Anticommutation bounds for the Ising–Dzyaloshinskii–Moriya model on an 11-site fragment of the square lattice

With Pauli matrices X, Y, Z on 11 sites, H is the sum of
2ZᵢZⱼ + XᵢYⱼ − YᵢXⱼ on i–j = 1–2, 1–6, 2–3, 2–7, 3–4, 5–6, 5–10, 6–7, 6–11, 8–9, 9–10, 10–11
Bound its lowest eigenvalue E₀.

Bounds, including those on the stars' eigenvalues, are rounded outwards (lower ones down, upper ones up). Percentages come from the printed bounds.

The 36 terms alone give E₀ ≥ −12×2 − 24×1 = −48. If strings P anticommute in pairs, (Σ cP)² = Σ c². Split H into such groups, and add up their minima:
  2Z₁Z₂ + X₂Y₃ − Y₂X₇ ≥ −√6
  X₁Y₂ + 2Z₂Z₃ + X₂Y₇ ≥ −√6
  −Y₁X₂ − Y₂X₃ + 2Z₂Z₇ ≥ −√6
  2Z₁Z₆ − Y₅X₆ − Y₆X₇ ≥ −√6
  X₁Y₆ + 2Z₆Z₇ + X₆Y₁₁ ≥ −√6
  −Y₁X₆ + 2Z₅Z₆ − Y₆X₁₁ ≥ −√6
  X₅Y₆ + X₆Y₇ + 2Z₆Z₁₁ ≥ −√6
  2Z₅Z₁₀ + X₉Y₁₀ + X₁₀Y₁₁ ≥ −√6
  X₅Y₁₀ − Y₉X₁₀ + 2Z₁₀Z₁₁ ≥ −√6
  −Y₅X₁₀ + 2Z₉Z₁₀ − Y₁₀X₁₁ ≥ −√6
  the 6 terms left, one by one, ≥ −8
So E₀ ≥ −10×√6 − 2×2 − 4×1 ≥ −32.495.

Halving some terms between two groups does better:
  Z₁Z₂ + 0.5X₂Y₃ − Y₂X₇ ≥ −1.5
  Z₁Z₂ − 0.5Y₂X₃ + X₂Y₇ ≥ −1.5
  X₁Y₂ + 0.5X₂Y₃ + Z₂Z₇ ≥ −1.5
  −Y₁X₂ + Z₂Z₇ ≥ −√2
  2Z₁Z₆ + X₅Y₆ + X₆Y₇ ≥ −√6
  X₁Y₆ + 2Z₅Z₆ + X₆Y₁₁ ≥ −√6
  −Y₁X₆ + 2Z₆Z₇ − Y₆X₁₁ ≥ −√6
  Z₂Z₃ + X₃Y₄ ≥ −√2
  Z₂Z₃ − Y₃X₄ ≥ −√2
  −0.5Y₂X₃ + 2Z₃Z₄ ≥ −√4.25
  −Y₅X₆ − Y₆X₇ + 2Z₆Z₁₁ ≥ −√6
  Z₅Z₁₀ − 0.5Y₉X₁₀ − Y₁₀X₁₁ ≥ −1.5
  Z₅Z₁₀ + X₁₀Y₁₁ ≥ −√2
  X₅Y₁₀ − 0.5Y₉X₁₀ + Z₁₀Z₁₁ ≥ −1.5
  −Y₅X₁₀ + 0.5X₉Y₁₀ + Z₁₀Z₁₁ ≥ −1.5
  2Z₈Z₉ + 0.5X₉Y₁₀ ≥ −√4.25
  X₈Y₉ + Z₉Z₁₀ ≥ −√2
  −Y₈X₉ + Z₉Z₁₀ ≥ −√2
So E₀ ≥ −6×1.5 − 6×√2 − 4×√6 − 2×√4.25 ≥ −31.407.

Or split H into stars, each with half of each of one site's bonds. Their lowest eigenvalues are at least −2.733 for {1,3,5,7,9,11}, −3.646 for {2,10}, −2 for {4,8} and −4.606 for {6}, so E₀ ≥ −32.296.

From above, take a stabilizer state with Z₁Z₂ = Z₁Z₆ = Z₂Z₃ = Z₂Z₇ = Z₃Z₄ = Z₅Z₆ = Z₅Z₁₀ = Z₆Z₁₁ = Z₈Z₉ = Z₉Z₁₀ = −1. Then Z₆Z₇ = Z₁Z₂·Z₁Z₆·Z₂Z₇ = −1 and Z₁₀Z₁₁ = Z₅Z₆·Z₅Z₁₀·Z₆Z₁₁ = −1. The other 24 terms average 0, as each anticommutes with one of these (X₁Y₂ with Z₁Z₆, Y₁X₂ with Z₁Z₆, X₁Y₆ with Z₁Z₂, Y₁X₆ with Z₁Z₂, X₂Y₃ with Z₁Z₂, Y₂X₃ with Z₁Z₂, X₂Y₇ with Z₁Z₂, Y₂X₇ with Z₁Z₂, …). So E₀ ≤ −12×2 = −24.

A Lanczos vector on 2048 states certifies E₀ ≤ −28.78623. Relative to that upper bound, the groups are 9.1% off, the stars 12% and the stabilizer state 17%. A moment bound minimizes ⟨H⟩ requiring only ⟨O†O⟩ ≥ 0, for O in the span of 1 and:
  the 33 single Paulis (165 moments after symmetry): no gain over −48
  the 36 terms, knowing only which anticommute (Lovász): E₀ ≥ −30.833, 7.1% off
  the terms, with their true products (504 moments): E₀ ≥ −30.140, 4.7% off
  + all strings on a site or bond (1131 moments, 0.6 s): E₀ ≥ −29.390, 2.1% off
  + products of touching terms (4917 moments, 30 s): E₀ ≥ −28.875, 0.31% off

Uncertified means of each type of term:
term | Lovász | last relaxation | a ground state
ZZ | −0.789 | −0.810 | −0.815
XY | −0.495 | −0.393 | −0.385
YX | 0.495 | 0.393 | 0.385